Zero-point isotope shift between ⁷⁵As¹H⁻ and ⁷⁵As²H⁻

The ²Π state of ⁷⁵As¹H⁻, not rotating and with electron spin ignored, is modelled in cm⁻¹ on the whole line by

H = −38.141 d²/dx² + V, V = 26660y² − 2100y³ + 1400y⁴ − 500y⁵, y = 1 − e⁻ˣ < 1.

Here x = 1.5(r − 1.553) for a bond length r in Å, and the reduced mass 0.99445 u gives the kinetic coefficient K = 38.141. V was fitted to CCSD(T)/def2-TZVPPD energies from 1.26 to 2.16 Å (rms error 7 cm⁻¹ about its unrounded minimum) and made to keep a single well outside that range; the rounded numbers define H.

For ⁷⁵As²H⁻ (reduced mass 1.9614 u) V is the same and K = 19.338. With E(K) the lowest eigenvalue, bound Δ = E(38.141) − E(19.338), and the rms spread of r in ⁷⁵As¹H⁻. All claims are about this model, not about experiment.

Bounds, including derived ones and any figure marked "at least", are rounded outwards (lower ones down, upper ones up). Percentages of Δ come from the printed bounds, and ⟨V⟩ is the printed upper bound less the kinetic energy.

Sturm's theorem gives V ≥ 25460y², a Morse curve, so at each K used below

E(K) ≥ √(25460K) − K/4.

This is 975.8 for ⁷⁵As¹H⁻ and 696.8 for ⁷⁵As²H⁻. The state exp(−px − be⁻ˣ) has kinetic energy Kp/2. For ⁷⁵As¹H⁻, p = 25.94 and b = 26.5 give 494.689 and ⟨V⟩ ≈ 504.765, so E ≤ 999.454, with energy variance 254.8. For ⁷⁵As²H⁻, p = 36.64 and b = 37.2 give 354.272 and ⟨V⟩ ≈ 359.221, so E ≤ 713.493, with energy variance 82.54. From V ≥ 25400y², the next levels are at least 2866 and 2059. Temple's inequality subtracts 254.8/1866.5 and 82.54/1345.5, leaving the lower bounds 999.317 and 713.431.

Subtracting gives 262 ≤ Δ ≤ 303 with the Morse bound. But H is linear in K, so E(K) is concave, and the slope Δ/18.803 lies between those of chords reaching a distance h further out on either side, to fictitious masses. Errors in E are then multiplied by 18.803/h, while curvature costs more as h grows. With h = 10, the Morse formula gives E(48.141) ≥ 1095 and E(9.338) ≥ 485.2, so

(1095 − 999.454)/10 ≤ Δ/18.803 ≤ (713.493 − 485.2)/10, or 179 ≤ Δ ≤ 430.

The table repeats this with three grades of bound on E, each also calculated at the fictitious masses. The last multiplies the trial state by a sextic in y (5 ms per mass), which gives [999.417662, 999.417668] and [713.475575, 713.475577] for the two real ones.

Δ from | Morse | Temple | Temple, 7 functions
subtraction | [262, 303] | [285.82, 286.03] | [285.942085, 285.942093]
h = 10 | [179, 430] | [229, 408] | [229, 408]
h = 3 | [85, 456] | [238, 360] | [239, 360]
h = 0.8 | [−319, 734] | [239, 350] | [242, 349]
h = 0.2 | [−1980, 1908] | [231, 352] | [243, 346]
h = 0.04 | [−10838, 8177] | [180, 373] | [244, 345]

With the Morse bound, subtraction (14% of Δ) beats the best chords (88%, at h = 10). With Temple's, subtraction (0.073% of Δ) beats the best chords (39%, at h = 0.8). With 7 functions, subtraction (2.8×10⁻⁶% of Δ) beats the best chords (35%, at h = 0.04). The table's best ends give 285.942085 ≤ Δ ≤ 285.942093 cm⁻¹. The harmonic rule √26660·(√38.141 − √19.338) = 290.366 is too high by at least 4.4; less the Morse term 18.803/4 it is 285.665, too low by at least 0.27.

The slope dE/dK is ⟨−d²/dx²⟩. Chords to K = 38.141 ± 0.04, with 11 functions, put it between 12.9803 and 12.9873, so Heisenberg's inequality gives Var x ≥ 1/(4·12.9873). In the other direction, the sum rule Σₙ(Eₙ − E₀)|x₀ₙ|² = 38.141 gives Var x ≤ 38.141/(E₁ − E₀). From V ≥ 25400y², E₂ ≥ 4682, and Lehmann's method with 10 functions proves E₁ − E₀ ≥ 1936.47. Dividing by the scale 1.5 Å⁻¹, the rms spread of r in ⁷⁵As¹H⁻ lies in [9.24, 9.36] pm. A grid solution has 9.30 pm, with 2.3% of the sum rule beyond n = 1 (both uncertified). The harmonic value 9.1680 pm is too low by at least 0.071 pm.

Gaps and ratios use the printed bounds unless stated. Intermediate decimals and uncertified values are each rounded from full precision.